Boundary terms in a cluster bound for the attractive Hubbard model on a chain with hexagons and five sites per cell at n = 1

Spin-½ electrons move on an infinite one-dimensional lattice with sites A, B, C, D and E in each cell. Each cell's bonds, with the far end's cell offset in brackets, are of four types:
  α: A–E, B–E
  β: C–E, D–E
  γ: A–C(1), D–B(1)
  δ: B–A(1)
Coordination numbers are 3 for A and B, 2 for C and D, and 4 for E.

  H = −Σ_bonds t T_ij + Σ_sites (U/2) q_i²,

with T_ij = Σ_σ (c†_iσ c_jσ + h.c.) and q_i = n_i − 1. Here t = 1 and U = −6. There is n = 1 electron per site, and e is the ground-state energy per site.

Take the cluster D0 E0 B1 E1 A2 C3, with sites numbered 1 to 6 in that order. Sites are named by position, so B1 is site B of cell 1. Which equalities between the means of equivalent operators raise its lower bound on e most, starting from equal weights?

Bounds are rounded outwards (lower ones down, upper ones up). Gaps and percentages come from the printed numbers.

Averaging a ground state over the lattice's symmetries keeps its energy and gives equivalent terms equal means. The equivalent sites are A ~ B and C ~ D. So if a cluster operator h has the same total coefficient, for each type of term, as one cell of H, then 5e = ⟨h⟩, which is at least the lowest level λ of h over all sectors of particle number and Sᶻ. Particle–hole symmetry makes a chemical potential unnecessary. A cluster's means refer to the lowest state of h, or to a mixture if there are several. The cluster has the bonds α 34, β 12, γ 13 56, δ 35. Equal weights give
  h = −2(T_12 + T_34) − (T_13 + T_35 + T_56) − 3(q_1² + q_3² + q_5² + q_6²) − 1.5(q_2² + q_4²),
and e ≥ −4.1277. The largest sector has 400 states. Some of the means that should agree are (uncertified)
  q_3² 0.721, q_5² 0.890;
  q_1² 0.733, q_6² 0.913;
  T_13 0.351, T_56 1.099.

Upper bounds come from trial states. Uncorrelated sites, filled at random so as to minimize just the on-site terms, have energy −3. A BCS state (on-site pair amplitudes up to 0.45) gives e ≤ −3.4433. Matrix-product states of bond dimension 16, 40 and 100 give e ≤ −3.4431, −3.5137 and −3.5279. A gap is the distance from a lower bound to −3.5279, relative to the energy −3 + 3.5279 = 0.5279 gained over the uncorrelated sites.

If operators F and G are equivalent in the lattice, a multiple of F − G may be added to h, and the best one forces ⟨F⟩ = ⟨G⟩. We write P_ij = c†_i↑ c†_i↓ c_j↓ c_j↑ + h.c., Y_ij = Σ_σ (c†_iσ c_jσ + h.c.)(n_i,−σ − n_j,−σ)² and R_kij = c†_k↑ c†_k↓ (c_i↓ c_j↑ + c_j↓ c_i↑) + h.c. For the five types of operator whose means disagree most, among simple ones on up to three orbitals, imposing just the most violated relation gives
  Y_56 − Y_13, with mean 0.871: e ≥ −4.0606;
  q_1 q_3 − q_5 q_6, with mean 0.842: e ≥ −4.0758;
  P_56 − P_13, with mean 0.842: e ≥ −4.0748;
  T_56 − T_13, with mean 0.748: e ≥ −4.0837;
  q_1² T_56 − q_6² T_13, with mean 0.485: e ≥ −4.1044.
Each step below makes such trials and keeps the best, reoptimizing all coefficients. An arrow is a translation, and ~ another symmetry.
step | F | G | their sites | ⟨F⟩, ⟨G⟩ before | both after | lower bound | its rise as a share of the starting gap
1 | Y_56 | Y_13 | A2 C3 ~ D0 B1 | 1.076, 0.205 | 0.373 | −4.0606 | 11%
2 | q_5² q_6² | q_1² q_3² | A2 C3 ~ D0 B1 | 0.954, 0.529 | 0.616 | −3.9077 | 25%
3 | T_56 | T_13 | A2 C3 ~ D0 B1 | 0.711, 0.496 | 0.555 | −3.8756 | 5.4%
4 | q_6² T_35 | q_1² T_35 | C3 B1 A2 ~ D0 B1 A2 | 0.596, 0.480 | 0.459 | −3.8701 | 0.9%
5 | P_56 | P_13 | A2 C3 ~ D0 B1 | 0.609, 0.134 | 0.133 | −3.8650 | 0.9%
6 | q_1 q_3 | q_5 q_6 | D0 B1 ~ A2 C3 | −0.124, −0.611 | −0.136 | −3.8596 | 0.9%
7 | q_5² | q_3² | A2 ~ B1 | 0.844, 0.777 | 0.777 | −3.8588 | 0.1%
8 | q_6² | q_1² | C3 ~ D0 | 0.825, 0.802 | 0.808 | −3.8488 | 1.7%
9 | R_315 | R_536 | B1 D0 A2 ~ A2 B1 C3 | 0.140, 0.070 | 0.111 | −3.8475 | 0.2%

At step 2 the largest mismatch, 0.841 between P_56 and P_13, would have gained 0.0081, against 0.1529 for the one kept. Steps 1, 2, 4, 5, 6 and 9 bring in operators that h did not contain. Rounded to three decimals, which removes step 5, the final certificate adds to h
  −0.001(Y_56 − Y_13) + 0.008(q_5² q_6² − q_1² q_3²) + 1.024(T_56 − T_13) − 0.049(q_6² T_35 − q_1² T_35) + 0.005(q_1 q_3 − q_5 q_6) + 3.036(q_5² − q_3²) + 3.023(q_6² − q_1²) + 0.187(R_315 − R_536).
With 0, 1, 2, … electrons the lowest levels are about −15.00, −15.35, −17.78, −17.87, −19.237, −19.238, −19.238, −19.238, −19.237, −17.87, −17.78, −15.35, −15.00. The proved minimum gives e ≥ −19.2382/5 ≥ −3.8477. A separate certificate, not shown, has less rounded coefficients, and its own minimum over all particle numbers gives −3.8475.

Optimizing the weights of H's terms imposes 4 relations and gives −3.8478. Whole families, with S_i the spin at i, X_ij = Σ_σ (c†_iσ c_jσ + h.c.)(n_i,−σ − ½) and S_ij = ½ c†_i σ c_j + h.c. (σ being the Pauli matrices), add to that:
family | more relations | lower bound | share of that gap closed
+ R_kij | 2 | −3.8467 | 0.3%
+ q_k T_ij | 2 | −3.8468 | 0.3%
+ X_ij | 2 | −3.8474 | 0.1%
+ q_k² S_i·S_j | 6 | −3.8475 | 0.1%
+ q_k² T_ij | 4 | −3.8476 | 0.1%
+ the families on up to two orbitals together | 11 | −3.8472 | 0.2%
+ the families on up to three orbitals together | 27 | −3.8453 | 0.8%
The single families' largest mismatches at the optimized weights are R_315 0.146 against R_536 0.068; q_5 T_36 −0.068 against q_3 T_15 −0.146; X_51 0.009 against X_36 −0.016; q_5² S_1·S_3 −0.017 against q_3² S_5·S_6 −0.074; q_6² T_35 0.513 against q_1² T_35 0.495.
The families S_k·S_ij, S_i·S_j, P_ij, q_i q_j, q_i² q_j² and Y_ij, with eleven relations in all, gain next to nothing alone and have no row. The last row took 0.9 s from a warm start, and the nine chosen relations reach 99.2% of its gain over their starting point.

The gap 0.3174 of the best bound splits among the terms of H by the difference of their uncertified means:
term | coefficient per site | mean in the bound | in the best trial state | part of the gap
q_i² on A and B | −1.2 | 0.7914 | 0.8427 | −0.062
q_i² on C and D | −1.2 | 0.8011 | 0.8809 | −0.096
q_i² on E | −0.6 | 0.8052 | 0.8106 | −0.003
T_ij on α bonds | −0.4 | 1.3379 | 0.6532 | 0.274
T_ij on β bonds | −0.4 | 1.4671 | 0.6521 | 0.326
T_ij on γ bonds | −0.4 | 0.5293 | 0.8311 | −0.121
T_ij on δ bonds | −0.2 | 0.5876 | 0.5936 | −0.001

Result: −3.8453 ≤ e ≤ −3.5279, a gap of 60%. The lower bound comes from adding the families on up to three orbitals together, by a separate certificate that is not shown. The best mean-field energy found, −3.4433, is too high by 0.0846 to 0.4020.